Casimir bounds for Fe₁₂ as a cubane inside an eight-membered ring

All 12 sites are Fe³⁺ (s = 5/2). H = Σ J Sᵢ·Sⱼ over 26 bonds (model values, cm⁻¹):
J = 20 on 1–2, 1–3, 1–4, 1–5, 1–6, 1–12, 2–3, 2–4, 2–6, 2–7, 2–8, 3–4, 3–8, 3–9, 3–10, 4–10, 4–11, 4–12
J = 10 on 5–6, 5–12, 6–7, 7–8, 8–9, 9–10, 10–11, 11–12
Bound E₀, the lowest of its 2.2×10⁹ energies, by splitting H into solvable pieces.

Bounds, including those in the coupled state's steps, are rounded outwards (lower ones down, upper ones up). Gaps, the slack and its shares come from the printed numbers.

If H is a sum of pieces, E₀ is at least the sum of their lowest eigenvalues. S(A) sums the spins on the sites A, so S(A)² = Σ s(s+1) + 2Σ Sᵢ·Sⱼ. Two such spins of sizes a and b, coupled to c (written a ⊗ b → c), have S(A)·S(B) = [c(c+1) − a(a+1) − b(b+1)]/2. Images are under the 8 symmetries generated by (2 4)(6 12)(7 11)(8 10) and (1 2)(3 4)(5 7)(8 12)(9 11).

Minimizing each bond, E₀ ≥ −18×20×(5/2)×(5/2 + 1) − 8×10×(5/2)×(5/2 + 1) = −3850. That would need S₁·S(2…6,12) = −6×8.75 = −52.5, below its minimum −40.

A star is a site with some of its neighbours. A linear program shares the couplings among stars:
  5 S₁·S(2,3,5,6,12) ≥ −5×(5/2)×(25/2 + 1) = −168.75 [8 images]
  5 S₁·S(2,4,5,6,12) ≥ −5×(5/2)×(25/2 + 1) = −168.75; likewise S₂·S(1,3,6,7,8), S₃·S(2,4,8,9,10) and S₄·S(1,3,10,11,12)
  5 S₆·S(1,2,5,7) ≥ −5×(5/2)×(10 + 1) = −137.5; likewise S₈·S(2,3,7,9), S₁₀·S(3,4,9,11) and S₁₂·S(1,4,5,11)
  5 S₅·S(1,6,12) ≥ −5×(5/2)×(15/2 + 1) = −106.25; likewise S₇·S(2,6,8), S₉·S(3,8,10) and S₁₁·S(4,10,12)
Pairs in several pieces get their full J: 4×5 = 20 on 1–2, 1–3, 1–5, 1–6; 2×5 = 10 on 5–6 (and pairs equivalent by symmetry). So E₀ ≥ −8×168.75 − 4×168.75 − 4×137.5 − 4×106.25 = −3000. No weights do better: ⟨Sᵢ·Sⱼ⟩ = −6.25 on 1–2, 1–3; −7.5 on 1–5; −6.875 on 1–6, 5–6 (and images) obeys all such inequalities at this energy. But it makes S(1,2,3,4)² = 35 + 2×(−6×6.25) = −40, below its minimum 0.

Adding triangles and tetrahedra:
  (10/3) S₁·S(3,6,12) ≥ −(10/3)×(5/2)×(15/2 + 1) = −425/6; likewise S₂·S(4,6,8), S₃·S(1,8,10) and S₄·S(2,10,12)
  (20/3) S(1,2,3,4)² ≥ 0
  (10/3) S(1,2,6)² ≥ (10/3)×(1/2)×(3/2) = 5/2; likewise S(1,4,12)², S(2,3,8)² and S(3,4,10)²
  5 S(1,5,6)² ≥ 5×(1/2)×(3/2) = 15/4 [8 images]
Pairs in several pieces get their full J: 40/3 + 20/3 = 20 on 1–2; 40/3 + 2×10/3 = 20 on 1–3; 2×10 = 20 on 1–5; 10 + 20/3 + 10/3 = 20 on 1–6 (and pairs equivalent by symmetry). Subtract the squares' s(s+1) terms, (560/3)×(35/4) = 4900/3. So E₀ ≥ −4×425/6 + 4×5/2 + 8×15/4 − 4900/3 = −5630/3. Bicliques such as S(1,2)·S(3,4,6) gain nothing.

S(A)², S(B)² and S(A)·S(B) commute, so mixed pieces are solvable too, bonded or not:
  (87/10) S₁·S(2…6,12) + (69/40) S(2…6,12)² is least at 5/2 ⊗ 6 → 7/2: (87/10)×(−35/2) + (69/40)×42 = −399/5 [4 images]
  −(13/20) S₁·S(3,7,8,9,10) + (13/40) S(3,7,8,9,10)² is least at 5/2 ⊗ 5/2 → 5: −(13/20)×(25/4) + (13/40)×(35/4) = −39/32 [8 images]
  −(13/20) S(1,5,6)·S(3,7,8) + (3/5) S(1,5,6)² + (1/8) S(3,7,8)² is least at 7/2 ⊗ 15/2 → 11: −(13/20)×(105/4) + (3/5)×(63/4) + (1/8)×(255/4) = 57/160 [8 images]
  −(9/10) S(1,6,12)·S(3,8,10) + (2/5) S(1,6,12)² + (2/5) S(3,8,10)² is least at 15/2 ⊗ 15/2 → 15: −(9/10)×(225/4) + (2/5)×(255/4) + (2/5)×(255/4) = 3/8 [2 images]
  −(17/20) S₆·S(1,3,4,8,12) + (9/40) S(1,3,4,8,12)² is least at 5/2 ⊗ 9/2 → 7: −(17/20)×(45/4) + (9/40)×(99/4) = −639/160 [8 images]
  −(61/20) S₁·S(2,7,8) + (19/10) S(2,7,8)² is least at 5/2 ⊗ 3/2 → 4: −(61/20)×(15/4) + (19/10)×(15/4) = −69/16 [8 images]
  −(17/20) S₁·S₉ ≥ −(17/20)×(5/2)×(5/2) = −85/16; likewise S₂·S₁₁, S₃·S₅ and S₄·S₇
  (1/20) S₆·S₈ ≥ −(1/20)×(5/2)×(5/2 + 1) = −7/16; likewise S₆·S₁₂, S₈·S₁₀ and S₁₀·S₁₂
Pairs in several pieces get their full J: 2×87/10 + 2×69/20 + 4×9/20 − 2×61/20 = 20 on 1–2; 2×87/10 + 2×69/20 + 4×9/20 − 8×13/20 − 9/10 = 20 on 1–3; 87/10 + 2×19/5 + 2×6/5 + 2×13/20 = 20 on 1–5; 87/10 + 19/5 + 69/20 + 6/5 + 4/5 + 2×13/20 + 3×9/20 + 1/4 − 17/20 = 20 on 1–6; 69/20 + 13/20 + 1/4 − 2×13/20 − 61/20 = 0 on 1–7; 2×69/20 + 3×9/20 − 4×13/20 − 2×17/20 − 9/10 − 61/20 = 0 on 1–8; 69/20 − 4×13/20 − 17/20 = 0 on 1–9; 19/5 + 69/20 + 6/5 + 3×13/20 + 1/4 − 13/20 = 10 on 5–6; 2×13/20 − 2×13/20 = 0 on 5–7; 13/20 − 13/20 = 0 on 5–8; 69/20 + 4/5 + 2×13/20 + 1/20 − 2×13/20 − 4×17/20 − 9/10 = 0 on 6–8; 4×9/20 − 2×9/10 = 0 on 6–10 (and pairs equivalent by symmetry). Subtract the squares' s(s+1) terms, (656/5)×(35/4) = 1148. So E₀ ≥ −4×399/5 − 8×39/32 + 8×57/160 + 2×3/8 − 8×639/160 − 8×69/16 − 4×85/16 − 4×7/16 − 1148 = −7814/5.

Any state's mean energy bounds E₀ from above. A collinear state with 3…7 down frustrates 1–2, 1–12, 2–8, 3–4, 5–6, 6–7, 8–9, 9–10, 10–11, 11–12 and gives −14×125 − 2×62.5 + 6×62.5 + 4×125 = −1000. In a coupled state Sᵢ acts as gᵢS(A) (projection theorem), with g = 1 at first. Joining A to B adds the energy K times the product S(A)·S(B), where K = Σ J gᵢgⱼ over the bonds between them:
  Align S(2,11) to 5: g = 1/2.
  Align S(4,7) to 5: g = 1/2.
  Align S(6,12) to 5: g = 1/2.
  Align S(8,10) to 5: g = 1/2.
  S(2,11) with S(4,7), 5 ⊗ 5 → 1: product (2 − 30 − 30)/2 = −29, K = 3×20×(1/2)×(1/2) = 15, energy −435; g scales by 1/2 and 1/2.
  S(2,4,7,11) with S₅, 1 ⊗ 5/2 → 7/2: product (15.75 − 2 − 8.75)/2 = 2.5, K = 0, energy 0; g scales by (2 + 2.5)/15.75 = 2/7 and 5/7.
  S(2,4,5,7,11) with S(6,12), 7/2 ⊗ 5 → 9/2: product (24.75 − 15.75 − 30)/2 = −10.5, K = 2×20×(1/14)×(1/2) + 2×10×(1/2)×(5/7) + 2×10×(1/14)×(1/2) = 65/7, energy −97.5; g scales by (15.75 − 10.5)/24.75 = 7/33 and 26/33.
  S(8,10) with S₉, 5 ⊗ 5/2 → 9/2: product (24.75 − 30 − 8.75)/2 = −7, K = 2×10×(1/2) = 10, energy −70; g scales by (30 − 7)/24.75 = 92/99 and 7/99.
  S₁ with S(8,9,10), 5/2 ⊗ 9/2 → 7: product (56 − 8.75 − 24.75)/2 = 11.25, K = 0, energy 0; g scales by (8.75 + 11.25)/56 = 5/14 and 9/14.
  S(2,4,5,6,7,11,12) with S₃, 9/2 ⊗ 5/2 → 7: product (56 − 24.75 − 8.75)/2 = 11.25, K = 2×20×(1/66) = 20/33, energy 75/11; g scales by (24.75 + 11.25)/56 = 9/14 and 5/14.
  S(1,8,9,10) with S(2…7,11,12), 7 ⊗ 7 → 0: product (0 − 56 − 56)/2 = −56, K > 11.7701, energy < −659.12.
So E₀ ≤ −435 − 97.5 − 70 + 75/11 − 659.12 < −1254.8, with S = 0.

method | certified E₀ | relative gap to −1390.3
26 bonds | ≥ −3850.0 | 177%
+ 288 stars | ≥ −3000.0 | 116%
+ 17 triangles and tetrahedra | ≥ −1876.7 | 35%
+ 27 bicliques | ≥ −1876.7 | 35%
46 pieces as above | ≥ −1562.8 | 12%
best mixed pieces found on pairs, ≤ 6 connected sites, stars or bicliques (0.1 s) | ≥ −1547.6 | 11%
SDP, ⟨O†O⟩ ≥ 0 for O linear in the spins (13 moments, <0.1 s) | ≥ −1680.6 | 21%
SDP, O quadratic (330 moments, 0.2 s) | ≥ −1439.9 | 3.6%
collinear | ≤ −1000.0 | 28%
coupled | ≤ −1254.8 | 9.7%
matrix-product state (80 multiplets kept, S = 0, 5 s) | ≤ −1390.3 | 0

Uncertified ⟨Sᵢ·Sⱼ⟩, averaged over images, in the matrix-product state (coupled state in brackets): −0.30 (−0.01) on 1–2, −5.75 (−7.20) on 1–3, −4.70 (−4.34) on 1–5, −3.67 (−2.89) on 1–6, −2.16 (−1.95) on 5–6. The last split's slack, −1390.3 + 1562.8 = 172.5, divides among its pieces by how far their means in that state (from unrounded correlations) exceed their minima:
piece | mean | minimum | share with images
−3.05 S₁·S(2,7,8) + 1.9 S(2,7,8)² | 2.8 | −4.3125 | 33%
−0.65 S(1,5,6)·S(3,7,8) + 0.6 S(1,5,6)² + 0.125 S(3,7,8)² | 4.0 | 57/160 | 17%
8.7 S₁·S(2…6,12) + 1.725 S(2…6,12)² | −73.8 | −79.8 | 14%
−0.85 S₆·S(1,3,4,8,12) + 0.225 S(1,3,4,8,12)² | −1.1 | −639/160 | 13%
−0.65 S₁·S(3,7,8,9,10) + 0.325 S(3,7,8,9,10)² | 1.6 | −39/32 | 13%
−0.9 S(1,6,12)·S(3,8,10) + 0.4 S(1,6,12)² + 0.4 S(3,8,10)² | 4.5 | 0.375 | 5%
−0.85 S₁·S₉ | −3.8 | −5.3125 | 4%
0.05 S₆·S₈ | 0.19 | −0.4375 | 1%